Order of two Bloch levels at Γ in a face-centred cubic lattice with space group Fm3̄m

A particle in the infinite continuum has H = −∇² + V, with

V = −2 C₁ − C₂ + 1.5 C₃
C₁ = cos x cos y cos z
C₂ = cos 2x + cos 2y + cos 2z
C₃ = cos 2x cos 2y cos 2z

Lengths are in units of a/2π and energies of (2πħ/a)²/2m, for a cube of side a. Reciprocal vectors G = (h, j, l) have integer entries that are all even or all odd, and |G|² = h² + j² + l².

At Bloch vector k = (0, 0, 0), sector A is even under (x, y, z) → (−z, y, −x) and (x, y, −z), and odd under (x, −y, z). Sector B is even under (−z, y, −x) and (−y, −x, z), and odd under (−x, y, z). Bound their lowest levels, E_A and E_B, and Δ = E_B − E_A. “+ cyclic” adds the two images, under x → y → z → x, of all the terms before it in its sum.

Bounds are rounded outwards (lower ones down, upper ones up). Percentages, and bounds on Δ for this V, come from the printed numbers.

Term by term V ≥ −(2×1 + 1×3 + 1.5×1) = −6.5, and subdividing the cell proves V ≥ v = −3.51.

Sector A has symmetrized waves of kinetic energy 3, 4, 8, …, of which eleven are needed.

function | kinetic energy t | mean square
f₁ = cos x sin y cos z | 3 | 1/8
f₂ = sin 2y | 4 | 1/2
f₃ = cos 2x sin 2y + sin 2y cos 2z | 8 | 1/2
f₄ = cos 3x sin y cos z + cos x sin y cos 3z | 11 | 1/4
f₅ = cos x sin 3y cos z | 11 | 1/8
f₆ = cos 2x sin 2y cos 2z | 12 | 1/8
f₇ = sin 4y | 16 | 1/2
f₈ = cos 3x sin 3y cos z + cos x sin 3y cos 3z | 19 | 1/4
f₉ = cos 3x sin y cos 3z | 19 | 1/8
f₁₀ = cos 2x sin 4y cos 2z | 24 | 1/8
f₁₁ = cos 3x sin 3y cos 3z | 27 | 1/8

C₁f₁ = (1/8) f₂ + (1/8) f₃ + (1/8) f₆
C₂f₁ = (1/2) f₁ + (1/2) f₄ + (1/2) f₅
C₃f₁ = −(1/8) f₁ − (1/8) f₄ + (1/8) f₅ + (1/8) f₈ − (1/8) f₉ + (1/8) f₁₁
Vf₁ = −0.6875 f₁ − 0.25 f₂ − 0.25 f₃ − 0.6875 f₄ − 0.3125 f₅ − 0.25 f₆ + 0.1875 f₈ − 0.1875 f₉ + 0.1875 f₁₁
C₁f₂ = (1/2) f₁ + (1/2) f₅
C₂f₂ = f₃ + (1/2) f₇
C₃f₂ = (1/2) f₁₀
Vf₂ = −f₁ − f₃ − f₅ − 0.5 f₇ + 0.75 f₁₀

So f₁ has energy θ = 3 − 0.6875 = 2.3125, and squared couplings (after normalization) w₂ = 0.25²×4 = 0.25, w₃ = 0.25²×4 = 0.25, w₄ = 0.6875²×2 = 0.9453125, w₅ = 0.3125² = 25/256, w₆ = 0.25² = 0.0625, w₈ = 0.1875²×2 = 0.0703125, w₉ = 0.1875² = 9/256 and w₁₁ = 0.1875² = 9/256. Orthogonal to f₁ and f₂, H ≥ t + v ≥ 8 − 3.51 = 4.49. So E = 1.74 is a lower bound if the Schur complement of H − E on f₁ and f₂ is nonnegative. Each other function lowers that by at most the product of its couplings over t + v − E, which leaves 1/8 × [[a, b], [b, c]], with
a = 0.5725 − 0.25/2.75 − (267/256)/5.75 − 0.0625/6.75 − (27/256)/13.75 − (9/256)/21.75 ≥ 0.281
c = 9.04 − 4/2.75 − 1/5.75 − 1/10.75 − 0.5625/18.75 ≥ 7.288
|b| = |−1 − 1/2.75 − 0.3125/5.75| ≤ 1.418
As a > 0 and ac ≥ b², E_A ≥ 1.74. From above, f₁ + u f₂ has energy (2.3125 − 2 u + 16 u²)/(1 + 4 u²), and u = 0.14 gives E_A ≤ 2.18.

Sector B starts at t = 3, 11, 12, …, of which nine are needed.

function | t | mean square
g₁ = sin x sin y sin z | 3 | 1/8
g₂ = sin 3x sin y sin z + cyclic | 11 | 3/8
g₃ = sin 2x sin 2y sin 2z | 12 | 1/8
g₄ = sin 3x sin 3y sin z + cyclic | 19 | 3/8
g₅ = sin 4x sin 2y sin 2z + cyclic | 24 | 3/8
g₆ = sin 5x sin y sin z + cyclic | 27 | 3/8
g₇ = sin 3x sin 3y sin 3z | 27 | 1/8
g₈ = sin 5x sin 3y sin z + sin 5x sin y sin 3z + cyclic | 35 | 3/4
g₉ = sin 5x sin 3y sin 3z + cyclic | 43 | 3/8

C₁g₁ = (1/8) g₃
C₂g₁ = −(3/2) g₁ + (1/2) g₂
C₃g₁ = −(1/8) g₁ + (1/8) g₂ − (1/8) g₄ + (1/8) g₇
Vg₁ = 1.3125 g₁ − 0.3125 g₂ − 0.25 g₃ − 0.1875 g₄ + 0.1875 g₇
C₁g₂ = (3/8) g₃ + (1/8) g₅
C₂g₂ = (3/2) g₁ − g₂ + g₄ + (1/2) g₆
C₃g₂ = (3/8) g₁ − (1/4) g₂ + (1/8) g₄ + (1/8) g₆ − (1/8) g₈ + (1/8) g₉
Vg₂ = −0.9375 g₁ + 0.625 g₂ − 0.75 g₃ − 0.8125 g₄ − 0.25 g₅ − 0.3125 g₆ − 0.1875 g₈ + 0.1875 g₉

Here θ = 3 + 1.3125 = 4.3125, and w₂ = 0.3125²×3 = 75/256, w₃ = 0.25² = 0.0625, w₄ = 0.1875²×3 = 27/256 and w₇ = 0.1875² = 9/256. Keeping g₁ and g₂, with E = 4.238 below 12 − 3.51:
a = 0.0745 − 0.0625/4.252 − (27/256)/11.252 − (9/256)/19.252 ≥ 0.0486
c = 22.161 − 0.5625/4.252 − (507/256)/11.252 − 0.1875/16.252 − (75/256)/19.252 − 0.2109375/27.252 − (27/256)/35.252 ≥ 21.8152
|b| = |−0.9375 − 0.1875/4.252 − (117/256)/11.252| ≤ 1.0223
As a > 0 and ac ≥ b², E_B ≥ 4.238. From above, g₁ + u g₂ has energy (4.3125 − 1.875 u + 34.875 u²)/(1 + 3 u²), and u = 0.043 gives E_B ≤ 4.273.

So far 2.058 ≤ Δ ≤ 2.533, which already puts A lower. Now let P project on a sector's n functions of least kinetic energy, listed above or not. Ritz's upper bound ignores the rest. Schur's lower bound keeps the couplings to them, but lowers V to −3.51 among them. Aronszajn's lowers W = V + 3.51 ≥ 0 to WP(PWP)⁻¹PW, and also bounds the second level, which Temple's inequality needs.

sector | n | Ritz (upper) | Schur | Aronszajn | Temple | (upper − best lower)/splitting | time
A | 1 | 2.32 | 0.34 | 0.44 | no bound | 80% | 5 ms
A | 3 | 2.08 | 1.83 | 1.86 | 1.25 | 9.4% | 3 ms
A | 7 | 1.9214 | 1.9126 | 1.9128 | 1.8532 | 0.37% | 5 ms
A | 16 | 1.91448 | 1.91430 | 1.91430 | 1.91182 | 0.0077% | 6 ms
A | 36 | 1.91431873 | 1.91431822 | 1.91431823 | 1.91430542 | 2.1×10⁻⁵% | 8 ms
B | 1 | 4.32 | 4.19 | 4.20 | 4.16 | 5.1% | 5 ms
B | 3 | 4.263 | 4.246 | 4.246 | 4.234 | 0.73% | 5 ms
B | 7 | 4.250499 | 4.250438 | 4.250439 | 4.250242 | 0.0026% | 4 ms
B | 17 | 4.25044536 | 4.25044530 | 4.25044530 | 4.25044494 | 2.6×10⁻⁶% | 6 ms

Hence 2.33612657 ≤ Δ ≤ 2.33612713, and A is lower. Among all the levels at this k (uncertified), E_A is shared by bands 3 to 5 and E_B is band 14.

First-order perturbation theory gives Δ = 2. Second order gives 2.3125 − 0.25/1 − 0.25/5 − (267/256)/8 − 0.0625/9 − (27/256)/16 − (9/256)/24 ≈ 1.867 for A, which is provably too low, by about 2.0% of |Δ|. For B it gives 4.3125 − (75/256)/8 − 0.0625/9 − (27/256)/16 − (9/256)/24 ≈ 4.261, which is provably too high, by about 0.45% of |Δ|.

By Hellmann–Feynman, ⟨C⟩ is a level's slope in that term's amplitude. The means in the converged states are uncertified, and the last column is proved.

term | mean in f₁ | in state A | in g₁ | in state B | Δ without the term
C₁ | 0 | 0.24 | 0 | 0.01 | [2.07, 2.08]
C₂ | 1/2 | 0.75 | −3/2 | −1.35 | [0.218, 0.219]
C₃ | −1/8 | −0.14 | −1/8 | −0.10 | [2.29, 2.30]